Lower bounds from smaller clusters, for charges (−2, +1, −1, +2, −1) of masses (10, 5, 5, 1.5, 1)

Five point charges move in continuous three-dimensional space, with H = Σ pᵢ²/2mᵢ + Σᵢ<ⱼ qᵢqⱼ/rᵢⱼ and ħ = 1. Particles 1 to 5 have charges −2, +1, −1, +2, −1 and masses 10, 5, 5, 1.5, 1. E is the bottom of the spectrum, at zero total momentum. Labels such as 12 name groups of particles. Bound E by splitting H.

Bounds are rounded outwards (lower ones down, upper ones up). Gaps, and percentages of them, come from the printed numbers.

If H is split into pieces, E is at least the sum of their ground energies. An attraction −g/r with kinetic energy νk²/2, where the momentum k is conjugate to the separation, has the ground energy −g²/(2ν). An isolated pair has ν = 1/mᵢ + 1/mⱼ:
attracting pairs | g | ν | energy alone
12 | 2 | 0.3 | −20/3
14 | 4 | 23/30 | −10.43
23 | 1 | 0.4 | −1.25
25 | 1 | 1.2 | −5/12
34 | 2 | 13/15 | −30/13
45 | 2 | 5/3 | −1.2

Drop the repulsions (13, 15, 24, 35) and divide each particle's kinetic energy equally among its attractions. Rounded down, the pairs get ν₁₂ = 0.1166; ν₁₄ = 0.2722; ν₂₃ = 1/6; ν₂₅ = 17/30; ν₃₄ = 0.3222; ν₄₅ = 13/18, so E ≥ −½[4/0.1166 + 16/0.2722 + 1/(1/6) + 1/(17/30) + 4/0.3222 + 4/(13/18)] ≥ −59.402. Better, particle 1 gives 0.72 to 12 and 0.28 to 14; 2 gives 0.93 to 12 and 0.07 to 23; 3 gives 0.58 to 23 and 0.42 to 34; 4 gives 0.74 to 14 and 0.26 to 34; 5 gives 0.33 to 25 and 0.67 to 45. Then ν₁₂ = 0.258; ν₁₄ = 0.5213; ν₂₃ = 0.13; ν₂₅ = 0.33; ν₃₄ = 0.2573; ν₄₅ = 0.67, and E ≥ −½[4/0.258 + 16/0.5213 + 1/0.13 + 1/0.33 + 4/0.2573 + 4/0.67] ≥ −39.218.

At zero total momentum p₁ can be eliminated, and any combination Σcₙpₙ with cⱼ − cᵢ = 1 (and c₁ = 0) is conjugate to the separation of i and j. A semidefinite program picks
k₁₂ = p₂ + 0.379p₃ + 0.177p₄ + 0.356p₅, ν₁₂ = 0.267
k₁₄ = 0.117p₂ + 0.262p₃ + p₄ + 0.25p₅, ν₁₄ = 0.658
k₂₃ = −0.311p₂ + 0.689p₃ + 0.11p₄ + 0.049p₅, ν₂₃ = 0.1889
k₂₅ = −0.068p₂ + 0.008p₃ + 0.021p₄ + 0.932p₅, ν₂₅ = 0.412
k₃₄ = −0.082p₂ − 0.548p₃ + 0.452p₄ − 0.03p₅, ν₃₄ = 0.42
k₄₅ = 0.018p₂ + 0.006p₃ − 0.114p₄ + 0.886p₅, ν₄₅ = 0.845
To three decimals, Σνk² is 0.299p₂² + 0.299p₃² + 0.766p₄² + 1.097p₅² + 0.199p₂·p₃ + 0.2p₂·p₄ + 0.2p₂·p₅ + 0.2p₃·p₄ + 0.2p₃·p₅ + 0.199p₄·p₅, and twice the kinetic energy is 0.3p₂² + 0.3p₃² + 0.767p₄² + 1.1p₅² + 0.2p₂·p₃ + 0.2p₂·p₄ + 0.2p₂·p₅ + 0.2p₃·p₄ + 0.2p₃·p₅ + 0.2p₄·p₅. Unrounded, the latter minus the former is positive semidefinite. So E ≥ −½[4/0.267 + 16/0.658 + 1/0.1889 + 1/0.412 + 4/0.42 + 4/0.845] ≥ −30.638.

A triple can also keep part of a repulsion. Each takes a positive part of the kinetic form, which fixes its three ν (rounded here, with their shares of the isolated values; the rest of each is spent in triples that lack that pair). Its energy is at least inf (hφ)/φ for its Hamiltonian h and any φ > 0 (Barta). Here log φ is a polynomial of 255 terms in compactified distances, and Bernstein expansions verify the infimum. With optimized shares:
124: potential −1.72/r₁₂ − 2/r₁₄ + 1.98/r₂₄, with ν₁₂ = 0.2409 (80%), ν₁₄ = 0.3188 (42%), ν₂₄ = 0.2916 (34%). Its pair 14 alone would have −6.274, and the triple is above −6.3449.
123: potential −0.28/r₁₂ − 0.48/r₂₃ + 0.4/r₁₃, with ν₁₂ = 0.04887 (16%), ν₂₃ = 0.12103 (30%), ν₁₃ = 0.02243 (7.5%). Its pair 23 alone would have −0.9518, and the triple is above −0.9588.
125: potential −0.01/r₂₅ + 0.02/r₁₅, with ν₁₂ < 0.00001, ν₂₅ = 0.01330 (1.1%), ν₁₅ = 0.01294 (1.2%). With one attraction only, the hydrogenic formula in the unrounded ν puts it above −0.00377.
235: potential −0.49/r₂₃ − 0.99/r₂₅ + 0.99/r₃₅, with ν₂₃ = 0.1420 (36%), ν₂₅ = 0.5796 (48%), ν₃₅ = 0.2560 (21%). Its pair 23 alone would have −0.8454, and the triple is above −0.8506.
234: potential −0.03/r₂₃ − 0.04/r₃₄ + 0.02/r₂₄, with ν₂₃ = 0.01077 (2.7%), ν₃₄ = 0.01577 (1.8%), ν₂₄ = 0.00096 (0.11%). Its pair 34 alone would have −0.0507, and the triple is above −0.0768.
134: potential −1.2/r₁₄ − 1.96/r₃₄ + 1.6/r₁₃, with ν₁₄ = 0.2693 (35%), ν₃₄ = 0.5653 (65%), ν₁₃ = 0.0729 (24%). Its pair 34 alone would have −3.398, and the triple is above −3.4207.
145: potential −0.8/r₁₄ − 2/r₄₅ + 1.98/r₁₅, with ν₁₄ = 0.1738 (23%), ν₄₅ = 1.0851 (65%), ν₁₅ = 0.3904 (35%). Its pair 45 alone would have −1.843, and the triple is above −1.8767.
No attraction goes to 345 or 245. Leftover repulsion is dropped. So E ≥ −6.3449 − 0.9588 − 0.00377 − 0.8506 − 0.0768 − 3.4207 − 1.8767 ≥ −13.533.

From above, 300 correlated Gaussians give E ≤ −12.232, in ball arithmetic. Relative to that energy:
pieces | E ≥ | gap | seconds
pairs, equal shares | −59.402 | 386% | –
pairs, tuned shares | −39.218 | 221% | –
pairs, mixed momenta | −30.638 | 150% | 0.04
triples | −13.533 | 11% | 140
Thus −13.533 ≤ E ≤ −12.232, from the row for triples. Triples close 93% of the gap that pairs leave.

The rest is uncertified. The triples' own trial energies add up to −13.393, so up to about 11% of their gap comes from bounding them, and the rest from the splitting. With the repulsions dropped, the best triples would give about −29.7. In the Gaussian state the repulsion is 3.66 (13), 0.0161 (15), 4.92 (24) and 0.00807 (35), or 47% of the pairs' gap of 18.406. Each triple's mean in that state exceeds its bound. The last column is the loss, relative to |E|, of the best splitting without that triple and its copies.
triple | mean | excess, over all copies | loss without it
124 | −5.9193 | 0.4256 | 38%
123 | −0.8437 | 0.1151 | 2.4%
125 | 0.00014 | 0.00391 | under 0.5%
235 | −0.6178 | 0.2328 | 2.4%
234 | −0.0502 | 0.0266 | under 0.5%
134 | −3.0450 | 0.3757 | 30%
145 | −1.7566 | 0.1201 | 12%

The relaxations' optimal ⟨1/r⟩, beside the Gaussian state's:
pairs | coupling | pairs' optimum | triples' optimum | Gaussians
12 | −2 | 7.49 | 4.6 | 4.68
13 | +2 | dropped | 1.7 | 1.83
14 | −4 | 6.08 | 3.9 | 4.39
15 | +2 | dropped | 0.060 | 0.00807
23 | −1 | 5.29 | 2.7 | 2.10
24 | +2 | dropped | 1.6 | 2.46
25 | −1 | 2.43 | 0.41 | 0.00807
34 | −2 | 4.76 | 2.4 | 2.00
35 | +1 | dropped | not resolved | 0.00807
45 | −2 | 2.37 | 0.36 | 0.00807